Choosing moments to bound the energy of a C₁₂H₁₂ non-Kekulé diradical with one square in the Hubbard model

The molecule is C₁₂H₁₂, with the SMILES [CH2]C(=CC=C)C1=C(C=C)C=C1[CH2]. Its 12 carbons, numbered in that order, have one π orbital each, and the 12 bonds are 1–2–3–4–5, 6–7–8–9, 10–11–12, 2–6, 6–11 and 7–10. The Hamiltonian is H = −t Σ hᵢⱼ + U Σ nᵢ↑nᵢ↓, where hᵢⱼ = Σσ (c†ᵢσ cⱼσ + h.c.) hops along a bond. Here t = 1 and U = 2, so energies are in units of t.

E₀ is the lowest energy of this finite lattice model with 12 π electrons. Which of 12 families of constraints raise a lower bound on it most?

Bounds are rounded outwards (lower ones down, upper ones up). Unless stated otherwise, gaps and percentages come from the printed numbers.

The Hückel levels are ±2.423, ±1.747, ±1.287, ±1.094, ±0.475 and 0 (twice), so 12 free electrons leave an open shell, with two in the two orbitals at 0, at a total of −14.05. With the interaction, the best determinant found, with Sᶻ = 1, gives E₀ ≤ −8.7251, and a Lanczos vector of spin 1 over 853,776 determinants gives E₀ ≤ −9.4103. Their difference, 0.6852, serves as the correlation energy.

A ground state makes the matrix ⟨A†B⟩ positive semidefinite for A, B in any list of operators, and has ⟨A†(Σnᵢ − 12)⟩ = 0, so the least ⟨H⟩ under these conditions is a lower bound. The first list has 1, cᵢσ, nᵢ, nᵢ↑nᵢ↓, cᵢ↑cᵢ↓, the spins Sᵢ and their adjoints. Averaging over spin rotations and particle–hole conjugation leaves 311 unknown moments, and the bound is −14.0506, which up to rounding is no better than dropping the interaction. No state has the optimal moments found. They make atom 8 empty, single and double with probabilities p₀ = 0.000, p₁ = 1.000 and p₂ = 0.000, for which Cauchy–Schwarz limits √(⟨h₇₈⟩² + ⟨h₈₉⟩²) to √(8p₁)(√p₀ + √p₂) = 0.00, yet they have √(0.898² + 1.771²) = 1.99.

At atom 2 the equations of motion are
  [c₂↑, H] = −c₁↑ − c₃↑ − c₆↑ + 2n₂↓c₂↑,
  [n₂↓c₂↑, H] = 2n₂↓c₂↑ − (n₂↓c₁↑ − S⁻₂c₁↓ + c†₁↓c₂↑c₂↓) − (n₂↓c₃↑ − S⁻₂c₃↓ + c†₃↓c₂↑c₂↓) − (n₂↓c₆↑ − S⁻₂c₆↓ + c†₆↓c₂↑c₂↓).
They suggest some of these 12 candidates, each taken together with adjoints, spin-rotated images and i ↔ j:
- Hubbard operators: nᵢ↓cᵢ↑ on the 12 atoms
- bond hops: c†ᵢσ cⱼσ′ on the 12 bonds
- bond pairs: cᵢσ cⱼσ′ on the 12 bonds
- spin-dressed electrons: Sᶻᵢcⱼ↑ + S⁻ᵢcⱼ↓ on the 12 bonds
- charge-dressed electrons: nᵢcⱼ↑ on the 12 bonds
- pair-dressed holes: c†ⱼ↓cᵢ↑cᵢ↓ on the 12 bonds
- exchange operators: Sᵢ·Sⱼ on the 12 bonds
- distant spin dressings: Sᶻᵢcₖ↑ + S⁻ᵢcₖ↓ on the 14 pairs i, k two bonds apart
- distant hops: c†ᵢσ cₖσ′ on the 14 pairs i, k two bonds apart
- two-site density matrices: ρ ⪰ 0 on the 12 bonds
- three-site density matrices: ρ ⪰ 0 on the 16 connected triples
- stationarity conditions: ⟨[H, A†B]⟩ = 0, true of any eigenstate, for A and B of the form cᵢ↑ or nᵢ↓cᵢ↑

Each round tries every candidate left. The table gives the share of the remaining gap that it closes, and the best is kept. A row ends when its family is kept. We stop after six rounds. Figures for sets whose bounds aren't printed use unrounded values.

candidate | round 1 | round 2 | round 3 | round 4 | round 5 | round 6
Hubbard operators | 85%
bond hops | 74% | 4% | 9% | 1% | 8% | 4%
bond pairs | 43% | 0% | 0% | 0% | 7% | 3%
spin-dressed electrons | 0% | 62%
charge-dressed electrons | 58% | 16% | 12% | 8% | 14% | 14%
pair-dressed holes | 50% | 9% | 7% | 5% | 18%
exchange operators | 0% | 0% | 0% | 0% | 0% | 0%
distant spin dressings | 0% | 43% | 40%
distant hops | 0% | 0% | 9% | 0% | 0.1% | 0%
two-site density matrices | 36% | 0% | 0% | 0.4% | 0% | 0%
three-site density matrices | 68% | 24% | 28% | 8%
stationarity conditions | 0% | 0% | 1% | 1% | 7% | 5%

round | added | moments | largest block | seconds for the kept set | E₀ ≥ | gap/correlation energy
1 | Hubbard operators | 408 | 24 | 0.09 | −10.1276 | 105%
2 | spin-dressed electrons | 764 | 48 | 0.5 | −9.6806 | 39%
3 | distant spin dressings | 1470 | 76 | 3.0 | −9.5725 | 24%
4 | three-site density matrices | 1902 | 76 | 5.8 | −9.5593 | 22%
5 | pair-dressed holes | 2588 | 100 | 11 | −9.5324 | 18%
6 | charge-dressed electrons | 3474 | 124 | 21 | −9.5150 | 15%

The spin-dressed electrons work together with the Hubbard operators: they raise the bound by under 0.001 in round 1, but by 0.4470 in round 2. Once the Hubbard operators are in, the gain from bond hops falls from 3.420 to 0.026. Leaving one family out of the final set multiplies its gap by 2.9 (Hubbard operators), 2.3 (spin-dressed electrons), 1.27 (distant spin dressings), 1.10 (three-site density matrices), 1.22 (pair-dressed holes) and 1.17 (charge-dressed electrons).

Here are some uncertified moments of the optima found, beside the trial state's. Spin correlations are left out where the energy needn't fix them yet.

moment | round 1 | round 2 | round 6 | trial state
⟨n₁↑n₁↓⟩ | 0.077 | 0.096 | 0.102 | 0.108
⟨n₂↑n₂↓⟩ | 0.172 | 0.176 | 0.186 | 0.189
⟨n₃↑n₃↓⟩ | 0.113 | 0.136 | 0.146 | 0.148
⟨n₄↑n₄↓⟩ | 0.161 | 0.161 | 0.170 | 0.171
⟨n₅↑n₅↓⟩ | 0.096 | 0.112 | 0.121 | 0.124
⟨h₁₂⟩ | 1.246 | 1.196 | 1.187 | 1.212
⟨h₂₃⟩ | 0.973 | 0.976 | 0.991 | 0.971
⟨h₂₆⟩ | 0.946 | 0.953 | 0.967 | 0.946
⟨h₃₄⟩ | 1.151 | 1.135 | 1.126 | 1.106
⟨h₄₅⟩ | 1.425 | 1.396 | 1.405 | 1.429
⟨S₁·S₂⟩ | – | −0.280 | −0.256 | −0.261
⟨S₂·S₃⟩ | – | −0.196 | −0.171 | −0.160
⟨S₂·S₆⟩ | – | −0.188 | −0.153 | −0.149
⟨S₃·S₄⟩ | – | −0.258 | −0.224 | −0.213

The mean occupations per one-electron orbital, each rounded on its own, are:

level | round 1 | round 2 | round 6 | trial state
−2.423 | 1.979 | 1.962 | 1.963 | 1.963
−1.747 | 1.961 | 1.944 | 1.946 | 1.944
−1.287 | 1.932 | 1.929 | 1.925 | 1.923
−1.094 | 1.909 | 1.905 | 1.911 | 1.905
−0.475 | 1.688 | 1.784 | 1.811 | 1.829
0.000 | 1.000 | 1.000 | 1.000 | 1.000
0.475 | 0.311 | 0.217 | 0.189 | 0.171
1.094 | 0.090 | 0.095 | 0.089 | 0.095
1.287 | 0.068 | 0.071 | 0.074 | 0.077
1.747 | 0.039 | 0.056 | 0.055 | 0.056
2.423 | 0.021 | 0.037 | 0.037 | 0.037

With the multipliers checked in interval arithmetic, the families kept give −9.5150 ≤ E₀ ≤ −9.4103. For other values of U, here is the bracket with the first list and Hubbard operators, and the share of it that one more family closes.

U | 1 | 4 | 8 | 16
E₀ ≤ | −11.492 | −6.521 | −3.787 | −1.992
E₀ ≥ | −11.840 | −7.706 | −5.022 | −2.837
bond hops | 1% | 6% | 4% | 2%
bond pairs | 0% | 0% | 0% | 0%
spin-dressed electrons | 65% | 58% | 58% | 60%
charge-dressed electrons | 14% | 17% | 18% | 16%
pair-dressed holes | 10% | 7% | 5% | 2%
exchange operators | 0% | 0% | 0% | 0%
distant spin dressings | 50% | 34% | 24% | 13%
distant hops | 0% | 0% | 0% | 0%
two-site density matrices | 0% | 0% | 0% | 0%
three-site density matrices | 22% | 29% | 36% | 40%
stationarity conditions | 0% | 0% | 0% | 0%